Closed-form bounds for a C₂₂H₁₆ hydrocarbon with four hexagons in the Hubbard model

The molecule is C₂₂H₁₆, with the SMILES C=C1C=CC(=CC=C2C=CC3=CC=CC4=CC=CC2=C43)C=C1. Its 22 carbons, numbered in that order, have one π orbital each, and the 25 bonds are 1–2–…–20, 21–22, 2–22, 5–21, 8–19, 11–20 and 15–20. The Hamiltonian is H = −t Σ hᵢⱼ + U Σ nᵢ↑nᵢ↓, where hᵢⱼ = Σσ (c†ᵢσ cⱼσ + h.c.) hops along a bond. Here t = 1 and U = 4, so energies are in units of t.

We bracket E₀, the lowest energy of this finite lattice model with 22 π electrons, from the bond graph and its spectrum. Working figures are rounded, while bounds come from interval arithmetic.

Bounds are rounded outwards (lower ones down, upper ones up), and working figures to the nearest. Gaps and percentages come from the printed bounds, and a percentage after “at least” is rounded down.

The graph is bipartite, with the 11 atoms 1, 3, 5, 7, 9, 11, 13, 15, 17, 19 and 22 on one sublattice and 11 on the other, so by Lieb's theorem the ground state has spin 0. Its adjacency matrix A has no zero eigenvalues, and the eigenvalues are ±x, where y = x² solves y¹¹ − 25y¹⁰ + 265y⁹ − … − 9 = 0. So x = 2.48547, 2.20406, 1.90036, 1.73205, 1.56271, 1.18966, 1 (three times), 0.69216 and 0.12929. Dropping the repulsion gives E₀ ≥ −2Σx ≥ −29.792.

At half filling the repulsion equals 2Σ(nᵢ − 1)². Give each atom all of its repulsion and half of each hop. Its d neighbours act as one orbital with hopping √d/2, so that star's lowest energy is 1 − √(1 + d). With one of degree 1, 14 of degree 2 and seven of degree 3, E₀ ≥ −0.4143 − 14×0.7321 − 7×1.0000 = −17.6637.

Langer and Mattis's bound splits H − 22 by spin, into two copies of Tσ + Σsᵢ(nᵢσ − ½), where Tσ is one spin's hopping and sᵢ = 2nᵢ,−σ − 1 = ±1 is conserved. With s the diagonal matrix of those signs, each is at least −½tr√(A² + 1 − (As + sA)). Changing sign on one sublattice reverses only the last term, so by concavity it can be dropped:
E₀ ≥ 22 − tr√(A² + 1) ≈ 22 − 2(2.6791 + 2.4203 + 2.1474 + 2.0000 + 1.8553 + 1.5541 + 3×1.4142 + 1.2162 + 1.0083) = −16.2466, and the certified bound is E₀ ≥ −16.247.

Counting closed walks avoids the eigenvalues. From tr A² = 50, Jensen's inequality gives E₀ ≥ 22 − 22√(25/11 + 1) ≥ −17.800. The graph has 25 bonds, 35 two-bond paths, 48 three-bond paths, seven three-armed stars and four 6-cycles, so tr A⁴ = 2×25 + 4×35 = 190 and tr A⁶ = 2×25 + 12×35 + 6×48 + 12×7 + 12×4 = 890. The Gauss rule with these moments of y = x² has nodes at the roots of y² − 6y + 5, 1.000 and 5.000, with weights 15.000 and 7.000. It can only overestimate √(y + 1), whose fourth derivative is negative, so E₀ ≥ −16.360, which recovers 93% of the 1.553 that Jensen lost.

For upper bounds, let the two spins fill the negative levels of −A with opposite staggered potentials ±Δ. At Δ = 1.5, with ω = √(x² + Δ²), each eigenvalue ±x contributes −x²/ω to the hopping energy and Δ/ω to the total staggered moment.

x | eigenvalues | ω | x²/ω | Δ/ω
2.48547 | 2 | 2.9030 | 2.1280 | 0.5167
2.20406 | 2 | 2.6661 | 1.8221 | 0.5626
1.90036 | 2 | 2.4210 | 1.4917 | 0.6196
1.73205 | 2 | 2.2913 | 1.3093 | 0.6547
1.56271 | 2 | 2.1661 | 1.1274 | 0.6925
1.18966 | 2 | 1.9145 | 0.7392 | 0.7835
1.00000 | 6 | 1.8028 | 0.5547 | 0.8320
0.69216 | 2 | 1.6520 | 0.2900 | 0.9080
0.12929 | 2 | 1.5056 | 0.0111 | 0.9963

The hopping energy is −21.1658, and the moment per atom is m = 0.74817. Each atom's double occupancy is (1 − mᵢ²)/4, and uneven moments only lower the total, so this spin-density wave's repulsion is at most 22(1 − m²) ≈ 9.6853, and E₀ ≤ −11.480. A self-consistent unrestricted determinant reaches −11.533, with |n↑ − n↓| = 0.89 (1), 0.78 (6), 0.77 (3, 4, 7, 9, 10, 12, 14, 16, 18, 21, 22), 0.76 (13, 17), 0.68 (8, 19) and 0.67 (2, 5, 11, 15, 20) on the atoms in brackets.

The free determinant Φ can also be mixed with Σ(nᵢ↑ − ½)(nᵢ↓ − ½)Φ. Φ's bond orders pᵢⱼ = (sign A)ᵢⱼ are 0.715 (1–2), 0.477 (2–3), 0.778 (3–4), 0.514 (4–5), 0.575 (5–6), 0.666 (6–7), 0.588 (7–8), 0.532 (8–9), 0.451 (8–19), 0.756 (9–10), 0.499 (10–11), 0.600 (11–12), 0.521 (11–20), 0.647 (12–13), 0.692 (13–14), 0.551 (14–15), 0.553 (15–16), 0.526 (15–20), 0.694 (16–17), 0.644 (17–18), 0.612 (18–19) and 0.535 (19–20) up to symmetry. Before rounding, they have Σp⁴ = 3.753 over all pairs and Σp³ = 5.709 over bonds. By Wick's theorem the new state has norm² v = (22 + 2×3.753)/16 = 1.844, and lies (29.792 + 2×5.709)/(4v) = 5.587 above Φ. This two-state mixture has about −7.792 + 2.7935 − √(2.7935² + 16v), and gives E₀ ≤ −11.106.

A product of singlets puts the six-electron ground state on the hexagons {2, 3, 4, 5, 21, 22} and {8, 9, 10, 11, 19, 20} (at most −3.6687 each) and the two-electron one on 6–7, 13–14, 15–16 and 17–18 (2 − √8 = −0.8284 each), and leaves one electron on each of atoms 1 and 12. The other nine bonds average to zero, so E₀ ≤ −10.651.

With the unrestricted determinant, −16.247 ≤ E₀ ≤ −11.533, a gap of 41% of that state's binding energy from separate atoms. A matrix-product state of bond dimension 200 reaches −13.938, so at least 51% of that gap is on the upper side. Redoing the closed-form constructions at other U, with Δ retuned (to 0, the free determinant, for U ≤ 1), gives:

U | E₀ ≥ | ≤ spin-density wave | ≤ two-state mixture | ≤ product of singlets | gap to the best of these
0.5 | −27.266 | −27.041 | −27.122 | −21.612 | 0.53%
1 | −25.082 | −24.291 | −24.604 | −19.448 | 1.9%
2 | −21.438 | −18.892 | −19.894 | −15.763 | 7.8%
8 | −10.531 | −6.107 | 5.785 | −5.984 | 72%
16 | −5.925 | −3.106 | 39.096 | −3.105 | 91%